Lattice gas on the maple-leaf lattice, with V₁, V₁′, V₁″, V₂ and V₂″

The infinite maple-leaf lattice consists of the integer points (x, y) with x + 3y not divisible by 7, with metric R² = x² + xy + y². Each site has an occupation n = 0 or 1, and H = Σ V nᵢnⱼ, counting each pair once, with couplings labelled by symmetry class.

class | R² | example | pairs per site
1 | 1 | (1,0) to (2,0) | 1
1′ | 1 | (1,0) to (0,1) | 1
1″ | 1 | (0,1) to (1,1) | 1/2
2 | 3 | (−1,0) to (0,1) | 1
2″ | 3 | (1,0) to (0,2) | 1/2

Bound the least energy per site E₀ at each density θ from 0 to 1/2, for (V₁, V₁′, V₁″, V₂, V₂″) = (5, 4, 3, 2, 2), (−12, −4, 6, 3, 3), (10, 2, 6, −3, 4) and (3, 1, −1, 1, 1).

With spatial averages θ = ⟨n⟩ and P = ⟨nᵢnⱼ⟩, the energy per site is E = V₁P₁ + V₁′P₁′ + (1/2)V₁″P₁″ + V₂P₂ + (1/2)V₂″P₂″. An inequality that holds in every state of a small cluster can be averaged over all the cluster's symmetry images. That makes it a linear constraint on these moments in any configuration, periodic or not. Below, a, b, c, … are the values on a cluster's sites, in order, and brackets give the classes of their pairs. Coexisting domains of two structures attain the chord between their points (θ, E). Kanamori's method proves a chord to be E₀ by writing E minus the chord as a sum of nonnegative terms.

For (5, 4, 3, 2, 2), E = 5P₁ + 4P₁′ + (3/2)P₁″ + 2P₂ + P₂″. A search of periodic cells suggests these structures, with moments (θ, P₁, P₁′, P₁″, P₂, P₂″):
I: the empty lattice; (0, 0, 0, 0, 0, 0); E = 0
II: particles only at (0,−1), (2,−1), (0,1), (2,1), (0,3), (0,5), with periods (6,−2), (2,4) (24-site cell); (1/4, 0, 0, 0, 0, 0); E = 0
III: particles only at (2,−2), (4,−2), (−2,−1), (0,−1), (2,0), (−2,1), (0,1), (3,1), (−1,3), (2,3), (4,3), (0,4), with periods (7,0), (0,7) (42-site cell); (2/7, 0, 0, 0, 0, 1/7); E = 1/7
IV: particles only where 2x − y ≡ 1, 5, 9, 13 mod 14 (12-site cell); (1/3, 0, 0, 1/6, 0, 1/6); E = 5/12
V: particles only where x − 4y ≡ 1, 2, 4, 10, 12, 13, 15, 20 mod 21 (18-site cell); (4/9, 1/9, 1/9, 1/9, 1/9, 2/9); E = 29/18
VI: particles only where y ≡ 0 mod 2 (12-site cell); (1/2, 1/6, 1/6, 1/6, 1/6, 1/6); E = 9/4

Chord I–II is exact, as E = 5P₁ + 4P₁′ + (3/2)P₁″ + 2P₂ + P₂″ ≥ 0.
On the rhombus a (1,0), b (0,1), c (1,1), d (0,2) [ac, bd in class 1; ab, cd in 1′; bc in 1″; ad in 2″], the integer N = a+b+c+d has ⟨N⟩ = 4θ and ⟨N²⟩ = 4θ + 4P₁ + 4P₁′ + 2P₁″ + 2P₂″, so (N−1)(N−2) ≥ 0 gives L₁ = 1 − 4θ + 2P₁ + 2P₁′ + P₁″ + P₂″ ≥ 0.
Chord II–III is exact, as E − (4θ − 1) = L₁ + 3P₁ + 2P₁′ + (1/2)P₁″ + 2P₂ ≥ 0.
On the 6-site cluster a (1,0), b (2,0), c (0,1), d (1,1), e (2,1), f (0,2), add these lines, whose means follow the arrows:
  −(a + b + c + e + f) − 2d → −7θ
  ab + ad + bd + cf → 4P₁
  ac + de + df → 3P₁′
  be + cd → 2P₁″
  ef → P₂
Over 2⁶ states the least sum is −2, so L₂ = 2 − 7θ + 4P₁ + 3P₁′ + 2P₁″ + P₂ ≥ 0.
Chord III–IV is exact, as E − ((23/4)θ − 3/2) = L₁ + (1/4)L₂ + 2P₁ + (5/4)P₁′ + (7/4)P₂ ≥ 0.
On (1,−1), (−1,0), (0,1) [all pairs in class 2], (a+b+c−1)(a+b+c−2) ≥ 0 gives L₃ = 1 − 3θ + 3P₂ ≥ 0.
On (1,0), (−1,1), (0,1) [ac, bc in 1′; ab in 2], (a+b+c−1)(a+b+c−2) ≥ 0 gives L₄ = 1 − 3θ + 2P₁′ + P₂ ≥ 0.
On (1,0), (2,0), (1,1) [all pairs in class 1], (a+b+c−1)(a+b+c−2) ≥ 0 gives L₅ = 1 − 3θ + 3P₁ ≥ 0.
Chord IV–V is exact, as E − ((43/4)θ − 19/6) = L₁ + (1/4)L₂ + (3/8)L₃ + (5/8)L₄ + (2/3)L₅ ≥ 0.
On (1,0), (0,1), (1,1) [ac in 1; ab in 1′; bc in 1″], (a+b+c−1)(a+b+c−2) ≥ 0 gives L₆ = 1 − 3θ + P₁ + P₁′ + P₁″ ≥ 0.
Chord V–VI is exact, as E − ((23/2)θ − 7/2) = L₁ + (5/12)L₃ + (3/4)L₄ + (5/6)L₅ + (1/2)L₆ ≥ 0.

So at chemical potential μ the ground state has θ = 1/4 for 0 < μ < 4, θ = 2/7 for 4 < μ < 23/4, θ = 1/3 for 23/4 < μ < 43/4 and θ = 4/9 for 43/4 < μ < 23/2. A linear program at fixed θ also bounds E₀, starting from the range that the one-site moment leaves each term alone (Fréchet's inequalities). The table gives its bound at the θ of II, III, IV, V and VI as larger clusters are admitted, and the worst gap there, relative to the 9/8 by which VI beats a random arrangement with the same θ, which has E = 27/8.

θ | 1/4 | 2/7 | 1/3 | 4/9 | 1/2 | gap
each term alone (Fréchet) | 0 | 0 | 0 | 0 | 0 | 200%
plus L on ≤ 3 sites | 0 | 0 | 0 | 25/18 | 25/12 | 37%
plus L on ≤ 4 sites | 0 | 1/7 | 1/3 | 29/18 | 9/4 | 7.4%
plus L on ≤ 6 sites | 0 | 1/7 | 5/12 | 29/18 | 9/4 | 0

For (−12, −4, 6, 3, 3), E = −12P₁ − 4P₁′ + 3P₁″ + 3P₂ + (3/2)P₂″. The candidates are:
I: θ = 0, E = 0
VII: particles only at (0,−1), (5,0), (0,1), (0,2), (2,2), (3,2), with periods (6,−2), (2,4) (24-site cell); (1/4, 1/4, 0, 0, 0, 0); E = −3
VIII: particles only where x − 4y ≡ 1, 2, 3, 18, 19, 20 mod 21 (18-site cell); (1/3, 1/3, 1/9, 1/9, 0, 1/9); E = −71/18
IX: particles only where 2x − y ≡ 1, 2, 4, 10, 12, 13 mod 14 (12-site cell); (1/2, 1/2, 1/6, 1/6, 1/6, 1/6); E = −65/12

On (1,0), (2,0) [in class 1], L₇ = ⟨b(1−a)⟩ = θ − P₁ ≥ 0.
On (1,0), (0,1), (0,2) [bc in 1; ab in 1′; ac in 2″], (a−b+c)(a−b+c−1) ≥ 0 gives L₈ = θ − P₁ − P₁′ + P₂″ ≥ 0.
On the sites of L₆, (b+c−a)(b+c−a−1) ≥ 0 gives L₉ = θ − P₁ − P₁′ + P₁″ ≥ 0.
Chord I–VII is exact, as E + 12θ = 8L₇ + (3/2)L₈ + (5/2)L₉ + (1/2)P₁″ + 3P₂ ≥ 0.
On a (2,−1), b (1,0), c (2,0), d (0,1), e (2,1), f (0,2), add:
  2d − (a + e) → 0
  −bc − 3df → −4P₁
  ab + ce → 2P₁″
  3ef → 3P₂
  bf → P₂″
  ad + ae − 2de → 0, in a further class 3′, with R² = 4
Over 2⁶ states the least sum is −1, so L₁₀ = 1 − 4P₁ + 2P₁″ + 3P₂ + P₂″ ≥ 0.
Chord VII–VIII is exact, as E − (−(34/3)θ − 1/6) = (22/3)L₇ + (4/3)L₈ + (8/3)L₉ + (1/6)L₁₀ + (5/2)P₂ ≥ 0.
Chord VIII–IX is exact, as E − (−(53/6)θ − 1) = (5/6)L₃ + (22/3)L₇ + (4/3)L₈ + (8/3)L₉ + (1/6)L₁₀ ≥ 0.
So θ = 1/4 for −12 < μ < −34/3 and θ = 1/3 for −34/3 < μ < −53/6. At θ = 1/2 the linear program's bound, with Fréchet's inequalities always kept, drops from −65/12 to −35/6 without L₃, −6 without L₈ and −27/4 without L₉. No other single L matters there.

For (10, 2, 6, −3, 4), E = 10P₁ + 2P₁′ + 3P₁″ − 3P₂ + 2P₂″. The candidates are:
I: θ = 0, E = 0
X: particles only where x − 4y ≡ 3, 6, 12 mod 21 (18-site cell); (1/6, 0, 0, 0, 1/6, 0); E = −1/2
XI: particles only where x − y ≡ 0 mod 3 (18-site cell); (1/3, 0, 0, 0, 1/3, 1/3); E = −1/3
XII: particles only where x − 4y ≡ 1, 2, 4, 5, 8, 11, 16, 17, 20 mod 21 (18-site cell); (1/2, 1/6, 1/3, 0, 1/2, 1/3); E = 3/2

On (−1,0), (0,1) [in class 2], L₁₁ = ⟨b(1−a)⟩ = θ − P₂ ≥ 0.
Chord I–X is exact, as E + 3θ = 3L₁₁ + 10P₁ + 2P₁′ + 3P₁″ + 2P₂″ ≥ 0.
On a (2,−1), b (1,0), c (2,0), d (3,0), e (0,1), f (1,1), g (2,1), k (0,2), add:
  2g − (b + c + e + f) → −2θ
  2ek + bc + bf + cf + dg → 6P₁
  ac + be + fg → 3P₁′
  ab + cg + ef → 3P₁″
  −ad − 3gk → −4P₂
  2bk + df → 3P₂″
  ce − bg → 0, in a further class 2′, with R² = 3
  ae − eg → 0, in class 3′
Over 2⁸ states the least sum is −1, so L₁₂ = 1 − 2θ + 6P₁ + 3P₁′ + 3P₁″ − 4P₂ + 3P₂″ ≥ 0.
Chord X–XI is exact, as E − (θ − 2/3) = (1/3)L₁₁ + (2/3)L₁₂ + 6P₁ + P₁″ ≥ 0.
On a (1,−1), b (1,0), c (2,0), d (0,1), e (1,1), f (−1,2), g (0,2), k (0,3), add:
  2(a + k) − 3(c + d + e + f) − 4(b + g) → −16θ
  3(ce + df) + 2(bc + be + dg + fg) → 14P₁
  2(bd + eg) → 4P₁′
  6de → 6P₁″
  −3(ad + ek) → −6P₂
  2bg + ac + fk → 4P₂″
  2(bf + cg) − 2(ae + dk) → 0, in a further class 3, with R² = 4
Over 2⁸ states the least sum is −6, so L₁₃ = 3 − 8θ + 7P₁ + 2P₁′ + 3P₁″ − 3P₂ + 2P₂″ ≥ 0.
Chord XI–XII is exact, as E − (11θ − 4) = L₅ + L₁₃ ≥ 0.
So θ = 1/6 for −3 < μ < 1 and θ = 1/3 for 1 < μ < 11. At θ = 1/2 the linear program's bound drops from 3/2 to 1 without L₅ and 5/6 without L₁₃. No other single L matters there.

For (3, 1, −1, 1, 1), E = 3P₁ + P₁′ − (1/2)P₁″ + P₂ + (1/2)P₂″. The candidates are:
I: θ = 0, E = 0
XIII: particles only where 2x − y ≡ 1, 9, 12, 20 mod 21 (18-site cell); (2/9, 0, 0, 2/9, 0, 0); E = −1/9
XIV: particles only where 4x + 5y ≡ 1, 6, 8, 13, 16, 24, 26, 30, 32, 40 mod 42 (36-site cell); (5/18, 0, 0, 1/6, 0, 0); E = −1/12
XV: particles only where 2x − y ≡ 3, 4 mod 7 (6-site cell); (1/3, 0, 0, 1/3, 0, 1/3); E = 0
XVI: particles only where 2x − y ≡ 1, 2, 5, 9, 12, 13, 15, 20 mod 21 (18-site cell); (4/9, 1/9, 1/9, 4/9, 1/9, 2/9); E = 4/9
XVII: particles only at (0,−5), (−1,−4), (1,−4), (0,−2), (1,−2), (2,−2), (1,−1), (−2,0), (3,0), (4,0), (6,0), (−1,1), (0,1), (1,1), (3,1), (5,1), (6,1), (0,2), (2,2), (−1,3), (1,3), (2,3), (3,3), (−1,4), (4,4), (1,5), (4,5), (0,6), (1,6), (2,6), with periods (−3,8), (8,2) (60-site cell); (1/2, 1/6, 1/6, 13/30, 1/6, 1/6); E = 7/10

On (0,1), (1,1) [in class 1″], L₁₄ = ⟨b(1−a)⟩ = θ − P₁″ ≥ 0.
Chord I–XIII is exact, as E + (1/2)θ = (1/2)L₁₄ + 3P₁ + P₁′ + P₂ + (1/2)P₂″ ≥ 0.
On a (0,−1), b (1,−1), c (−1,0), d (1,0), e (2,0), f (−1,1), g (0,1), k (1,1), l (0,2), add:
  3k + 2g − (a + b + c + f) − 3(e + l) − 4d → −9θ
  6ek + 3de → 9P₁
  4dg + 3(bd + fg + kl) + ab + ac + cf → 16P₁′
  −9gk → −9P₁″
  4bg + ad + af + bc + cg + df → 9P₂
  3(be + dl) → 6P₂″
  3fl − 3eg → 0, in class 2′
  3el − 3bk → 0, in class 3
  ag + cd − 2bf → 0, in a further class 3″, with R² = 4
Over 2⁹ states the least sum is −4, so L₁₅ = 4 − 9θ + 9P₁ + 16P₁′ − 9P₁″ + 9P₂ + 6P₂″ ≥ 0.
Chord XIII–XIV is exact, as E − ((1/2)θ − 2/9) = (1/18)L₁₅ + (5/2)P₁ + (1/9)P₁′ + (1/2)P₂ + (1/6)P₂″ ≥ 0.
On (2,0), (0,1), (1,1) [ac in 1; bc in 1″; ab in 2′], (a−b+c)(a−b+c−1) ≥ 0 gives θ + P₁ − P₁″ − P₂′ ≥ 0. On the centred triangle a (1,−1), b (1,0), c (2,0), d (0,1) [bc in 1; ab, bd in 1′; ad in 2; cd in 2′; ac in 2″], N = a+b+c+d has ⟨N⟩ = 4θ and ⟨N²⟩ = 4θ + 2P₁ + 4P₁′ + 2P₂ + 2P₂″ + 2P₂′, so (N−1)(N−2) ≥ 0 gives 1 − 4θ + P₁ + 2P₁′ + P₂ + P₂″ + P₂′ ≥ 0. Adding these two cancels P₂′ and leaves L₁₆ = 1 − 3θ + 2P₁ + 2P₁′ − P₁″ + P₂ + P₂″ ≥ 0.
Chord XIV–XV is exact, as E − ((3/2)θ − 1/2) = (1/2)L₁₆ + 2P₁ + (1/2)P₂ ≥ 0.
Chord XV–XVI is exact, as E − (4θ − 4/3) = (1/6)L₃ + (2/3)L₅ + (1/2)L₁₆ ≥ 0.
On the sites of L₁₃, add:
  −(a + c + d + e + f + k) − 2(b + g) → −10θ
  bc + be + ce + df + dg + fg → 6P₁
  ab + bd + eg + gk → 4P₁′
  −de → −P₁″
  ad + ek → 2P₂
  ac + bg + fk → 3P₂″
Over 2⁸ states the least sum is −3, so L₁₇ = 3 − 10θ + 6P₁ + 4P₁′ − P₁″ + 2P₂ + 3P₂″ ≥ 0.
On a (0,−2), b (1,−2), c (2,−2), d (−1,−1), e (0,−1), f (1,−1), g (2,−1), k (−2,0), l (−1,0), m (1,0), o (2,0), p (−2,1), r (−1,1), s (0,1), t (1,1), u (−2,2), v (−1,2), w (0,2), add:
  −7(a + c + e + f + k + l + m + o + r + s + u + w) → −84θ
  3(ab + cg + dk + ot + pu + vw) + 2(ae + be + cf + dl + fg + kl + mo + mt + pr + ru + sv + sw) → 42P₁
  2(ad + bc + ef + el + fm + go + kp + lr + ms + rs + tw + uv) → 24P₁′
  −5(bf + de + gm + lp + rv + st) → −30P₁″
  5(em + er + fl + fs + ls + mr) → 30P₂
  3(al + ce + fo + kr + mw + su) → 18P₂″
  2(ac + ak + co + ku + ow + uw) − 2(bl + dr + eg + ft + mv + ps) → 0, in class 3
Over 2¹⁸ states the least sum is −36, so L₁₈ = 6 − 14θ + 7P₁ + 4P₁′ − 5P₁″ + 5P₂ + 3P₂″ ≥ 0.
Chord XVI–XVII is not proved: E − ((23/5)θ − 193/120) = (11/120)L₃ + (3/20)L₄ + (77/120)L₅ + (1/20)L₁₆ + (3/40)L₁₇ + (3/40)L₁₈ ≥ 0 falls 1/120 short, at moments (11/24, 1/8, 1/8, 5/12, 1/8, 1/6) for which no structure was found.
So θ = 2/9 for −1/2 < μ < 1/2, θ = 5/18 for 1/2 < μ < 3/2 and θ = 1/3 for 3/2 < μ < 4. This leaves out the structures next to an unproved chord. At θ = 1/3 the linear program's bound drops from 0 to −1/36 without L₁₆. No other single L matters there.

The searches whose results were kept took 2 s.